A donor in a parabolic wire

The confinement has ω_x = 0.25 and ω_y = 0.5. In effective atomic units and without spin, H = ½p² + 0.03125x² + 0.125y² − 1/r. Enclose E, the lowest level with even parity under x → −x, even parity under y → −y and even parity under z → −z, in the 3D continuum.

Bounds, including intermediate ones, are rounded outwards (lower ones down, upper ones up). Gaps and percentages come from the printed numbers.

Expanded, H = H₀ − 1/r with H₀ = ½p² + 0.03125x² + 0.125y². Its normal modes have Ω = 0.25 along x; Ω = 0.5 along y, and motion along z is free. So its spectrum in the sector starts at E₀ = 0.375.

Dropping the harmonic terms leaves the Coulomb level n = 1, so E ≥ −1/2. Giving 0.45p² to the attraction puts its level n = 1 at −0.5/0.9. Then H₀ − 0.45p² starts at 0.375·√0.1 ≥ 0.1185. Together, E ≥ −0.4371. From above, the trial function e^(−λr) with nℓ, abs(m) = 1s, 0 has ⟨H⟩ = 0.5λ² − λ + (5/32)/λ², and λ = 1.2 gives E ≤ −0.3714.

To prove E ≥ ε, show that H − ε has no negative eigenvalue. For a share t of the kinetic energy, write H − ε = [t(p² + λ²)/2 − 1/r] + W. The bracket is diagonal in the Sturmians, which are Coulomb functions with the common exponent λ and ⟨1/r⟩ = 1. Its entries are tλn − 1, with n = radial nodes + ℓ + 1, so only the first few are negative. If W ≥ 0, then W ≥ WP(PWP)⁻¹PW for any projector P (Aronszajn), and with P on a few Sturmians that leaves a finite matrix. For one function φ, with w = ⟨s, Wφ⟩ on each Sturmian s, the determinant changes sign, so that one negative eigenvalue is lifted, if ⟨φ, Wφ⟩ + Σw²/(tλn − 1) < 0. Sturmians left out of a table have w = 0.

Take t = 0.705, λ = 1.3 and ε = −0.3932. Then H₀ − 0.3525p² starts at 0.375·√0.295 ≥ 0.20367. That is at least ε + tλ²/2 = 0.202525, so W ≥ 0. For the single Sturmian φ with nℓ, abs(m) = 1s, 0,
  Wφ = [0.3835/r − 0.4518 + 0.03125x² + 0.125y²]φ.
The table has each operator's element between s and φ at λ = 1. By scaling, w is their sum with the weights −0.4518/1.3 ≈ −0.34754, 0.03125/1.3³ ≈ 0.014224 and 0.125/1.3³ ≈ 0.056896, plus 0.3835 for s = φ.
s (nℓ, abs(m)) | overlap | x² | y² | w | tλn − 1 | w²/(tλn − 1)
1s, 0 | 1 | 1 | 1 | 0.10708 | −0.0835 | −0.13732
2s, 0 | −√2/2 | −3√2/2 | −3√2/2 | 0.094880 | 0.833 | 0.010807
3s, 0 | 0 | √3 | √3 | 0.12318 | 1.7495 | 0.0086729
3d, 2 | 0 | 3√2/2 | −3√2/2 | −0.090521 | 1.7495 | 0.0046837
3d, 0 | 0 | −√6/2 | −√6/2 | −0.087104 | 1.7495 | 0.0043367
4s, 0 | 0 | −1/2 | −1/2 | −0.035560 | 2.666 | 4.74e-4
4d, 2 | 0 | −√3/2 | √3/2 | 0.036955 | 2.666 | 5.12e-4
4d, 0 | 0 | 1/2 | 1/2 | 0.035560 | 2.666 | 4.74e-4
The last column and ⟨φ, Wφ⟩ = 0.10708 add up to −2.8e-4 < 0. That lifts the bracket's only negative entry, so E ≥ −0.3932.

Now P takes all Sturmians with n ≤ N. The upper bound is Rayleigh–Ritz's in the same shells, with its own λ, and both are checked in interval arithmetic.
N | functions | λ | t | lower | upper | gap/binding | seconds, given λ
1 | 1 | 1.3 | 0.705 | −0.3930 | −0.371 | 0.029 | 0.01
2 | 2 | 1.7 | 0.46 | −0.3918 | −0.3790 | 0.017 | 0.009
3 | 5 | 1.4 | 0.629 | −0.38831 | −0.38694 | 0.0018 | 0.03
5 | 14 | 1.4 | 0.628 | −0.38786 | −0.387708 | 2.0e-4 | 0.03
7 | 30 | 2 | 0.34 | −0.3877669 | −0.3877528 | 1.8e-5 | 0.02
10 | 70 | 2 | 0.34 | −0.38775783 | −0.38775760 | 3.0e-7 | 0.03
The binding energy obeys 0.76275760 ≤ E₀ − E ≤ 0.76275783, and relative gaps use its lower end. The earlier lower bounds fall short of the best upper one by 15% (free atom), 6.5% (shared kinetic energy) and 0.71% (one-function projection).

Perturbation theory from −1/2 adds 5/32 at first order, and −0.08748 (ℓ = 0) and −65/1536 (ℓ = 2) at second order. Its total, −0.4735, is below the best lower bound by 11% of the binding energy.

Keeping only the lowest angular momenta, at N = 7 and the same λ, with t searched afresh:
max ℓ | its weight in ψ at N = 10 (uncertified) | lower | upper
0 | 0.9934 | −0.3909 | −0.3803
2 | 0.0064 | −0.38789 | −0.38753
4 | 1.2e-4 | −0.387772 | −0.387745

The best Ritz function's moments (uncertified), with the first trial's in brackets, are ⟨1/r⟩ ≈ 1.14 (1.20), ⟨x²⟩ ≈ 0.700 (0.694), ⟨y²⟩ ≈ 0.558 (0.694) and ⟨z²⟩ ≈ 0.803 (0.694).

Other levels, bounded the same way:
sector | level | lower | upper | level − E ≥ | ≤
even in x, even in y, odd in z | 1 | 0.13385 | 0.13387 | 0.52160 | 0.52163
odd in x, even in y, even in z | 1 | 0.25259 | 0.25260 | 0.64034 | 0.64036
odd in x, even in y, odd in z | 1 | 0.44624 | 0.44637 | 0.83399 | 0.83413

The sector's lowest level of H + gy² is concave in g, and its slope is the mean ⟨y²⟩. So the chords between lower bounds at ±g and E ≤ −0.38775760 enclose that mean.
g | lower at g | lower at −g | mean ≥ | ≤
0.009 | −0.38278697 | −0.39282467 | 0.552 | 0.564
0.0009 | −0.38725653 | −0.38826008 | 0.5567 | 0.5584
0.00009 | −0.38770766 | −0.38780801 | 0.5548 | 0.5602